A three-state model of the number of promoted electrons in guanidinium, bounded by hand

Guanidinium, CH₆N₃⁺, is the planar all-trans zigzag NH₂–C(NH₂)–NH₂, numbered 1 to 3 in that order, with N4 on C2. Its chain bonds lie in the yz plane at ±30° to +y, with the even atoms towards +z, and all its angles are 120°. Its bonds, and their symmetric copies, are N1–C2 = 1.34, C2–N4 = 1.34 and N–H = 1.01 Å. Take the Coulomb Hamiltonian Ĥ of 6 π electrons (26 more are frozen) in 4 orbitals: π₁² π₂² π₃² of Hartree–Fock (RHF) in cc-pVDZ, and the virtual π combination closest to the STO-3G space. A is the number of promoted electrons, the total occupation of the orbitals that RHF leaves empty.

Keep only the RHF determinant Φ and the normalized parts π₁² → π₄² of ĤΦ and π₃² → π₄² of ĤΦ. In that order, rounding defines a finite model. With rows separated by semicolons, the energy above Φ's, in 0.01 Eh, is
H = [0, 8, 6; 8, 114, 11; 6, 11, 102],
and A = 0.1B, with
B = [0, 0, 0; 0, 20, 0; 0, 0, 20].
Enclose ⟨B⟩ in the lowest eigenvector ψ of H, whose eigenvalue is E₀. Bounds are rounded outwards.

The bounds on s² and 2sΔ, and the second proof's energy U, are rounded up before they are used. Widths and the percentage come from the printed numbers.

Without its first row and column, H has Gershgorin discs that start at 114 − 11 = 103 and 102 − 11 = 91. By interlacing, its second eigenvalue is at least β = 91. The discs of B give 0 ≤ B ≤ 20. A trial vector with mean energy U and variance σ² is within an angle of ψ whose sine s obeys s² ≤ σ²/(σ² + (β − U)²). If B has mean b and variance Δ² in it, splitting ψ along and across it gives b − 2sΔ − s²(b − 0) ≤ ⟨B⟩ ≤ b + 2sΔ + s²(20 − b).

Φ itself has U = b = 0, σ² = 8² + 6² = 100 and Δ² = 0. So s² ≤ 100/(100 + 91²) ≈ 0.0120, 2sΔ ≤ 0, and ⟨B⟩ lies in [0.00, 0.24].

First-order perturbation theory gives (1, −8/114, −6/102), and 20 times that rounds to v = (20, −1, −1). Then v·v = 402, Hv = (−14, 35, 7) and Bv = (0, −20, −20), so U = −322/402 ≈ −0.80100, σ² = 1470/402 − U² ≈ 3.0151, b = 40/402 ≈ 0.100 and Δ² = 800/402 − b² ≈ 1.980. So s² ≤ 3.0151/(3.0151 + 91.801²) ≈ 0.000358, 2sΔ ≤ 0.0533, and ⟨B⟩ lies in [0.04, 0.16].

Correcting each entry but the first by its residual over H_ii − U gives (20, −1 − 34.2/114.8, −1 − 6.2/102.8), and 5 times that rounds to v = (100, −6, −5). Then v·v = 10061, Hv = (−78, 61, 24) and Bv = (0, −120, −100), so U = −8286/10061 ≈ −0.823576, σ² = 10381/10061 − U² ≈ 0.35353, b = 1220/10061 ≈ 0.121 and Δ² = 24400/10061 − b² ≈ 2.411. So s² ≤ 0.35353/(0.35353 + 91.824²) ≈ 4.20×10⁻⁵, 2sΔ ≤ 0.0202, and ⟨B⟩ lies in [0.101, 0.143].

Correcting each entry but the first by its residual over H_ii − U gives (100, −6 − 56.1/114.8, −5 − 19.9/102.8), and 5 times that rounds to v = (500, −32, −26). Then v·v = 251700, Hv = (−412, 66, −4) and Bv = (0, −640, −520), so U = −208008/251700 ≈ −0.82641240, σ² = 174116/251700 − U² ≈ 0.0088026, b = 34000/251700 ≈ 0.135 and Δ² = 680000/251700 − b² ≈ 2.683. So s² ≤ 0.0088026/(0.0088026 + 91.826²) ≈ 1.05×10⁻⁶, 2sΔ ≤ 0.00336, and ⟨B⟩ lies in [0.1317, 0.1385].

A second proof needs no gap. If H + λB − L is positive, its mean in ψ gives λ⟨B⟩ ≥ L − E₀ ≥ L − U, with U = −0.82641 from the last v. Each L is just under the lowest eigenvalue of H + λB, found numerically, at the best of 12 round λ of each sign. For λ = 0.05 and L = −0.81977 that matrix is [0.81977, 8, 6; 8, 115.81977, 11; 6, 11, 103.81977]. Eliminating from the last row up, exactly but shown rounded, leaves [0.473015, 7.364283; 7.364283, 114.654289], and finally 0.473015 − 7.364283²/114.654289 ≈ 5×10⁻⁶. All pivots are positive, so ⟨B⟩ ≥ (−0.81977 + 0.82641)/0.05 = 0.1328.

For λ = −0.05 and L = −0.83335 that matrix is [0.83335, 8, 6; 8, 113.83335, 11; 6, 11, 101.83335]. Eliminating from the last row up, exactly but shown rounded, leaves [0.479831, 7.351882; 7.351882, 112.645134], and finally 0.479831 − 7.351882²/112.645134 ≈ 4×10⁻⁶. All pivots are positive, so ⟨B⟩ ≤ (−0.83335 + 0.82641)/(−0.05) = 0.1388.

The second proof's interval is 1.1 times narrower than the first proof's best. Together they put ⟨B⟩ in [0.1328, 0.1385], and this model's ⟨A⟩ in [0.01328, 0.01385]. Diagonalization (uncertified) gives E₀ = −0.82650, a second eigenvalue of 95.5 against β = 91, and ⟨B⟩ = 0.136, of whose size the width is 4.2%. With all ¹A₁ states of these orbitals, ⟨A⟩ would be 0.02; the bounds cover neither the truncation nor the rounding.